The Lipkin–Meshkov–Glick model with 40 fermions: bounds from sums of squares

40 fermions occupy two 40-fold levels a distance 30 apart, in the multiplet of largest quasi-spin. They have the pair-scattering term −(S₊² + S₋²)/2. On the 41 states of S = 20, with [S_x, S_y] = iS_z,
H = −S_x² + S_y² + 30 S_z.
Bound the lowest eigenvalue E.

Bounds are rounded outwards (lower ones down, upper ones up). Gaps and percentages come from the printed numbers, unless stated otherwise.

A coherent state along the unit vector n has ⟨S_x²⟩ = 390 n_x² + 10, so ⟨H⟩ = −390 n_x² + 390 n_y² + 600 n_z. At n = (0.64, 0, −√0.5904), E ≤ −620.76. At the unrounded minimum the curvatures of ⟨H⟩/S are 15.92 and 78.00, so harmonic fluctuations would lower its −620.769 by (√78.00 − √15.92)²/4, to −626.630 (uncertified). With m the projection on the unrounded best n, the states m = 19 and 18 lie 47.0 and 92.7 above m = 20, and |⟨20|H|18⟩| ≈ 22.2. Mixing m ≥ 18 gives E ≤ −625.841, m ≥ 16 gives E ≤ −626.858, m ≥ 12 gives E ≤ −627.426 and m ≥ 4 gives E ≤ −627.716.

Berezin–Lieb. H is an integral over coherent-state projectors, which resolve the identity, of a function found by S_x → 21 n_x and S_x² → 21·21.5 n_x² − 10.5. So E is at least that function's minimum on the sphere. The function is −451.5 n_x² + 451.5 n_y² + 630 n_z. Adding 451.5 (n² − 1) and completing squares, E ≥ −451.5 − 315²/451.5 ≥ −671.27.

Real squares. Adding 1 times the Casimir S_x² + S_y² + S_z² = 420 gives H + 420 = 2 S_y² + S_z² + 30 S_z. Completing each square, E ≥ −420 − 15² ≥ −645.00. Equality would need the sharp values S_y = 0 and S_z = −15, against ΔS_x ΔS_y ≥ |⟨S_z⟩|/2 = 7.5.

Complex squares are positive too, and bring in the commutators:
A = 0.003 S_x − 0.07 iS_y, A†A = 0.000009 S_x² + 0.0049 S_y² + 0.00021 S_z,
B = 1.003 S_z + 14.965, B†B = 1.006009 S_z² + 30.01979 S_z + 223.951225.
With 1.003 times the Casimir,
H + 421.26 = 0.003 S_x² + 2.003 S_y² + 1.003 S_z² + 30 S_z = A†A/0.003 + B†B/1.003 + r S_y² − 14.965²/1.003,
where r = 2.003 − 0.07²/0.003 ≈ 0.37 > 0. So E ≥ −421.26 − 14.965²/1.003 ≥ −644.55.

Diagonalization gives E ≤ −628.7969, which is about 8.03 below the best coherent state's −620.769. Gaps are shares of that 8.03. The ground state's unrounded moments give ⟨A†A/0.003⟩ ≈ 3.5, ⟨B†B/1.003⟩ ≈ 11 and ⟨r S_y²⟩ ≈ 0.95. The harmonic estimate is too high by 27%. The best sums of squares of polynomials of degree d in the spin give these bounds, beside the (uncertified) moments of their dual solutions. Each row has its own certificate, which isn't printed, so d = 1 can beat the rounded squares above.
d | operators | E ≥ | gap | ⟨S_x²⟩ | ⟨S_y²⟩ | ⟨S_z²⟩ | ⟨S_z⟩ | time
1 | 4 | −644.4290 | 195% | 197.13 | 0.28 | 222.59 | −14.92 | 10 ms
2 | 9 | −629.5932 | 9.9% | 143.62 | 2.54 | 273.85 | −16.28 | 50 ms
3 | 16 | −628.8765 | 0.99% | 138.83 | 2.61 | 278.56 | −16.42 | 0.1 s
4 | 25 | −628.7985 | 0.020% | 137.52 | 2.57 | 279.90 | −16.46 | 0.4 s
exact | – | −628.7970 | – | 137.46 | 2.57 | 279.97 | −16.46 | –

For other spins, with the linear terms multiplied by S/20, the energy, that scale and each method's gap are below. The row S = 20 uses the figures above, and the others unrounded ones.
S | E ≤ | scale | Berezin–Lieb | real squares | d = 1 | d = 2
5 | −41.04 | 2.92 | 374% | 103% | 89% | 0.23%
10 | −159.64 | 5.43 | 380% | 122% | 112% | 1.5%
20 | −628.79 | 8.03 | 529% | 202% | 195% | 9.9%
40 | −2503.82 | 12.4 | 699% | 291% | 286% | 16%
80 | −10006.19 | 23.6 | 735% | 313% | 311% | 8.8%